Rydberg blockade on a 17-site patch of the kagome lattice, at detuning Δ = 2

17 atoms sit on a triangular grid of spacing 1 (dots are empty):
 .   .   .   1   .
   .   2   .   3
 4   5   6   7   8
   .   .   9   .
10  11  12  13  14
   .  15   .  16
 .   .   .  17   .
A radius of 2.3 blockades 65 pairs. No such pair may be doubly excited. In units of half the Rabi frequency, H = −Σ σˣᵢ − Δk on the allowed configurations, where k counts excited atoms and Δ = 2. Bound the lowest energy E₀.

Bounds, including those on Hψ/ψ, ⟨k⟩ and the cliques' levels, are rounded outwards (lower ones down, upper ones up). Widths come from the printed bounds.

Keeping the blockade only inside the cliques {1,2,3,6,7}, {4,5,10,11}, {8,9,14}, {12,13,15,16,17} enlarges the space, which can only lower the energy. Each clique is then a superatom whose drive grows as √size, with lowest level −(2 + √(4 + 4×5))/2 > −3.45, −(2 + √(4 + 4×4))/2 > −3.237 and −(2 + √(4 + 4×3))/2 = −3, so E₀ ≥ −2×3.45 − 3.237 − 3 = −13.137.

Off-diagonal elements are ≤ 0, so E₀ ≥ min Hψ/ψ for any ψ > 0 (Barta). The N(k) configurations with k excitations leave at most F(k) atoms free to be excited. Take ψ = 0.77ᵏ. Then Hψ/ψ (last column) is lowest for an excited set that leaves the most free:
k | N | such a set | its free atoms | F | −k/0.77 − 2k − 0.77F ≥
0 | 1 | {} | {1…17} | 17 | −13.09
1 | 17 | {1} | {4,5,9…17} | 11 | −11.77
2 | 71 | {1,4} | {9,12…17} | 7 | −11.99
3 | 81 | {1,9,17} | {4,10} | 2 | −11.44
4 | 10 | {1,4,9,17} | {} | 0 | −13.2
So this ψ gives E₀ ≥ −13.20. From above, ψ = 0.9ᵏ weights the rows by N×0.81ᵏ ≈ 1, 13.8, 46.6, 43.0, 4.30. The unrounded weights give ⟨k⟩ ≥ 2.330, so E₀ ≤ −(2 + 2/0.9)⟨k⟩ ≤ −9.83.

Now let ψ be any function of k. Barta gives E₀ ≥ −11.95 if every ratio r(k) = ψ(k+1)/ψ(k) has F(k)r(k) ≤ 11.95 − 2k − k/r(k−1). Rounding each down:
  r(0) = 11.95/17 → 0.702
  r(1) = (11.95 − 2 − 1/0.702)/11 → 0.775
  r(2) = (11.95 − 4 − 2/0.775)/7 → 0.767
  r(3) = (11.95 − 6 − 3/0.767)/2 → 1.019
and finally 11.95 − 8 − 4/1.019 ≈ 0.025 ≥ 0. This is a tridiagonal eigenproblem with squared off-diagonals (k+1)F(k) = 17, 22, 21, 8. Rayleigh's upper bound replaces F(k) by its mean (k+1)N(k+1)/N(k), giving 17, 2²×71/17 ≈ 16.7, 3²×81/71 ≈ 10.3, 4²×10/81 ≈ 1.98.

Or each excited atom brings its own factor:
atoms | neighbours | factor | true occupation ≈
1, 17 | 1: {2,3,6,7,8} | 0.92 | 0.25
4, 10 | 4: {2,5,6,10,11} | 0.82 | 0.22
3, 16 | 3: {1,2,6,7,8,9} | 0.92 | 0.16
2, 15 | 2: {1,3…7,9} | 0.92 | 0.31
8, 14 | 8: {1,3,6,7,9,13,14} | 0.92 | 0.32
5, 11 | 5: {2,4,6,7,9,10,11,12} | 0.82 | 0.15
7, 13 | 7: {1,2,3,5,6,8,9,12,13,14} | 0.24 | 0.01
6, 12 | 6: {1…5,7,8,9,11,12,13} | 0.24 | 0.01
9 | 9: {2,3,5,6,7,8,11…16} | 0.92 | 0.06
Of the 180 configurations, none is worse than the first of these three:
  none excited, all free: −9×0.92 − 4×0.82 − 4×0.24 ≥ −12.520
  {3,5,14,15} excited, none free: −8 − 3/0.92 − 1/0.82 ≥ −12.481
  {3,4,14,15} excited, none free: −8 − 3/0.92 − 1/0.82 ≥ −12.481
So E₀ ≥ −12.520, against −13.20 with one factor.

Barta's and Rayleigh's bounds, each optimized separately, with parameters counted after symmetry and widths relative to the 2.5377 that driving provably gains below −8:
  ψ(k), from the two tridiagonal eigenvalues (4 parameters): [−11.9444, −10.0190], 76%
  a factor per excited atom (9 parameters): [−12.4907, −10.1471], 92%
  × a function of k (12 parameters): [−11.4517, −10.2790], 46%
  × a factor per free atom (21 parameters): [−10.7828, −10.4819], 12%
  × pair factors at distance 2 in the blockade graph (47 parameters): [−10.6602, −10.5258], 5.3%
  eigenvector (all 180 configurations): [−10.5378, −10.5377]

Elsewhere ψ(k) gives [−3.33, −3.09] at Δ = −4, [−7.49, −6.31] at Δ = 0 and [−80.41, −80.09] at Δ = 20. For large Δ the ends approach −4Δ − 8/Δ and −4Δ − 1.98/Δ.